Closed-form bounds for a C₁₆H₁₂ non-Kekulé diradical with three hexagons in the Hubbard model

The molecule is C₁₆H₁₂, with the SMILES [CH2]c1ccc2ccc3cccc([CH2])c3c2c1. Its 16 carbons, numbered in that order, have one π orbital each, and the 18 bonds are 1–2–…–13, 14–15–16, 2–16, 5–15, 8–14 and 12–14. The Hamiltonian is H = −t Σ hᵢⱼ + U Σ nᵢ↑nᵢ↓, where hᵢⱼ = Σσ (c†ᵢσ cⱼσ + h.c.) hops along a bond. Here t = 1 and U = 8, so energies are in units of t.

We bracket E₀, the lowest energy of this finite lattice model with 16 π electrons, from the bond graph and its spectrum. Working figures are rounded, while bounds come from interval arithmetic.

Bounds are rounded outwards (lower ones down, upper ones up), and working figures to the nearest. Gaps and percentages come from the printed bounds, and a percentage after “at least” is rounded down.

The graph is bipartite, with the nine atoms 1, 3, 5, 7, 9, 11, 13, 14 and 16 on one sublattice and seven on the other, so by Lieb's theorem the ground state has spin 1. Its adjacency matrix A has two zero eigenvalues, and the others are ±x, where y = x² solves y⁷ − 18y⁶ + 127y⁵ − 454y⁴ + 885y³ − 935y² + 491y − 98 = 0. So x = 2.47402, 2.04558, 1.65882, 1.41421, 1.24899, 0.93388 and 0.71487. Dropping the repulsion gives E₀ ≥ −2Σx ≥ −20.981.

At half filling the repulsion equals 4Σ(nᵢ − 1)². Shared equally among each atom's bonds, it leaves 18 dimers, whose lowest states are singlets at w/2 − √(w²/4 + 4), with w the mean of 8/degree over the two ends.

degrees | bonds | w | energy ≥
1 and 3 | 2 | 16/3 | −0.6667
2 and 2 | 4 | 4 | −0.8285
2 and 3 | 8 | 10/3 | −0.9368
3 and 3 | 4 | 8/3 | −1.0704

These add up to −16.4234. Give each atom all of its repulsion and half of each hop. Its d neighbours act as one orbital with hopping √d/2, so that star's lowest energy is 2 − √(4 + d). With two of degree 1, eight of degree 2 and six of degree 3, E₀ ≥ −2×0.2361 − 8×0.4495 − 6×0.6458 = −7.9430.

Langer and Mattis's bound splits H − 32 by spin, into two copies of Tσ + 2Σsᵢ(nᵢσ − ½), where Tσ is one spin's hopping and sᵢ = 2nᵢ,−σ − 1 = ±1 is conserved. With s the diagonal matrix of those signs, each is at least −½tr√(A² + 4 − 2(As + sA)). Changing sign on one sublattice reverses only the last term, so by concavity it can be dropped:
E₀ ≥ 32 − tr√(A² + 4) ≈ 32 − 2(3.1813 + 2.8608 + 2.5984 + 2.4495 + 2.3580 + 2.2073 + 2.1239) − 2×2 = −7.5584, and the certified bound is E₀ ≥ −7.559.

For upper bounds, let the two spins fill the negative levels of −A with opposite staggered potentials ±Δ. At Δ = 3.7, with ω = √(x² + Δ²), each eigenvalue ±x contributes −x²/ω to the hopping energy and Δ/ω to the total staggered moment.

x | eigenvalues | ω | x²/ω | Δ/ω
2.47402 | 2 | 4.45093 | 1.37517 | 0.83129
2.04558 | 2 | 4.22781 | 0.98973 | 0.87516
1.65882 | 2 | 4.05483 | 0.67862 | 0.91249
1.41421 | 2 | 3.96106 | 0.50491 | 0.93409
1.24899 | 2 | 3.90512 | 0.39947 | 0.94747
0.93388 | 2 | 3.81604 | 0.22854 | 0.96959
0.71487 | 2 | 3.76843 | 0.13561 | 0.98184
0.00000 | 2 | 3.70000 | 0.00000 | 1.00000

The hopping energy is −8.62410, and the moment per atom is m = 0.931491. Each atom's double occupancy is (1 − mᵢ²)/4, and uneven moments only lower the total, so this spin-density wave's repulsion is at most 32(1 − m²) ≈ 4.23438, and E₀ ≤ −4.389. A self-consistent unrestricted determinant reaches −4.401, with |n↑ − n↓| = 0.97 (1, 13), 0.94 (3, 4, 6, 7, 9, 10, 11, 16) and 0.91 (2, 5, 8, 12, 14, 15) on the atoms in brackets.

A product of singlets puts the six-electron ground state on the hexagons {2, 3, 4, 5, 15, 16} and {8, 9, 10, 11, 12, 14} (at most −2.0481 each) and the two-electron one on 6–7 (4 − √20 = −0.4721), and leaves one electron on each of atoms 1 and 13. The other five bonds average to zero, so E₀ ≤ −4.568.

With the product of singlets, −7.559 ≤ E₀ ≤ −4.568, a gap of 65% of that state's binding energy from separate atoms. A matrix-product state of bond dimension 200 reaches −5.604, so at least 34% of that gap is on the upper side. The ground state is also a trial state at any other U′, with energy E₀ + (U′ − 8)D, where D = Σ⟨nᵢ↑nᵢ↓⟩. Langer and Mattis's bound is −11.624 at U′ = 4 and −3.642 at U′ = 19, so (−3.642 + 5.604)/11 ≤ D ≤ (−5.604 + 11.624)/4. The mean double occupancy D/16 therefore lies between 0.011 and 0.095.